The transverse-field Ising model on a gyroelongated hexagonal bipyramid, at Γ = 1

With Pauli matrices on 14 sites, H = C − Γ Σ Xᵢ and C = Σ J ZᵢZⱼ over 36 bonds:
J = 1 on the path 1–2–…–12, 1–6, 1–7, 1–8, 1–13, 2–8, 2–9, 2–13, 3–9, 3–10, 3–13, 4–10, 4–11, 4–13, 5–11, 5–12, 5–13, 6–12, 6–13, 7–12, 7–14, 8–14, 9–14, 10–14, 11–14, 12–14
Bound the lowest energy E₀.

Bounds are rounded outwards (lower ones down, upper ones up), and the values g(b) are rounded down before they are summed. Errors come from the printed bounds.

C is least, −12, in 108 configurations, such as {7…13} down, which frustrates 1–2, 1–6, 2–3, 3–4, 4–5, 5–6, 7–8, 7–12, 8–9, 9–10, 10–11, 11–12. So −12 − 14×1 = −26 ≤ E₀ ≤ −14, the energy with every X = 1. Give each site half of its bonds' energy, of size at most ½Σ|J|. Xᵢ anticommutes with that, so E₀ ≥ −12×√(1² + 2.5²) − 2×√(1² + 3²) ≥ −38.636. That ignores frustration. Sharing out only 0.15C, and bounding the rest by C's minimum, E₀ ≥ −0.85×12 − 12×√(1² + 0.375²) − 2×√(1² + 0.45²) ≥ −25.210.

No off-diagonal element is positive, so E₀ ≥ min Hψ/ψ over configurations, for any ψ > 0 (Barta). Take ψ = r^(C/2) with r = 0.761. If flipping site i raises C by 2bᵢ, then Hψ/ψ = Σ g(bᵢ) with g(b) = −b/2 − 0.761ᵇ, which is at least −3.195 at b = 6, −2.756 at 5, −2.336 at 4, −1.941 at 3, −1.58 at 2, −1.261 at 1, −1 at 0, −0.815 at −1, −0.727 at −2, −0.77 at −3, −0.982 at −4, −1.419 at −5, −2.149 at −6. The worst configuration at 7 of the 20 values of C:
C | configurations | down spins of the worst | Hψ/ψ
−12 | 108 | {7…13} | 2g(6) + 12g(1) ≥ −21.522
−10 | 528 | {7…11,13} | g(6) + g(4) + 2g(3) + 7g(1) + 3g(−1) ≥ −20.685
−8 | 1128 | {7,8,9,11,13} | g(6) + g(5) + 2g(3) + g(2) + 3g(1) + 6g(−1) ≥ −20.086
0 | 2044 | {1,3,5,7} | 2g(5) + 2g(3) + g(1) + g(0) + 4g(−1) + 3g(−3) + g(−4) ≥ −18.207
8 | 660 | {2,7,13} | g(5) + g(4) + g(3) + g(1) + 3g(−1) + 4g(−3) + g(−4) + 2g(−5) ≥ −17.639
14 | 192 | {7,13} | g(6) + g(5) + 2g(−1) + 6g(−3) + g(−4) + 3g(−5) ≥ −17.44
36 | 2 | {} | 12g(−5) + 2g(−6) ≥ −21.326
The other 13 values of C give at least −19.798, so Barta's bound is E₀ ≥ −21.522.

The eigenvector certifies −19.15313 ≤ E₀ ≤ −19.15312. It has mean X ≈ 0.77, and weight ≈ 0.18 on the 108 minima of C. Optimized Barta and Rayleigh bounds, with sizes counted after symmetry, and errors from that upper end relative to the 5.15312 that it gains below −14:
  log ψ ∝ C (1 parameter): −21.513 (46%) and −18.954 (3.9%)
  a weight per bond (3 parameters): −21.169 (39%) and −18.962 (3.7%)
  + ZᵢZⱼ at distance 2 (7 parameters): −20.257 (21%) and −19.112 (0.80%)
  + all ZᵢZⱼ (9 parameters): −20.119 (19%) and −19.128 (0.49%)
  + any function of each bᵢ (16 parameters, 0.2 s): −19.494 (6.6%) and −19.1464 (0.13%)
Minimizing ⟨H⟩ subject only to ⟨O†O⟩ ≥ 0 needs no enumeration. It gives −20.157 (19%; 29 moments) with O spanned by 1 and single Paulis, −20.157 (19%; 77 moments) with bond ZZ too and −19.342 (3.7%; 599 moments, 3 s) with all bond strings.

The two simple lower bounds at other fields, each retuned, with wC shared out among the sites and the rest bounded by C's minimum:
Γ | w | anticommutation ≥ | r | Barta ≥ | E₀ ≤
0.25 | 0.05 | −15.34 | 0.6 | −13.83 | −12.76
3 | 0.4 | −51.61 | 0.8776 | −46.34 | −44.33
10 | 1 | −144.58 | 0.9547 | −141.72 | −140.82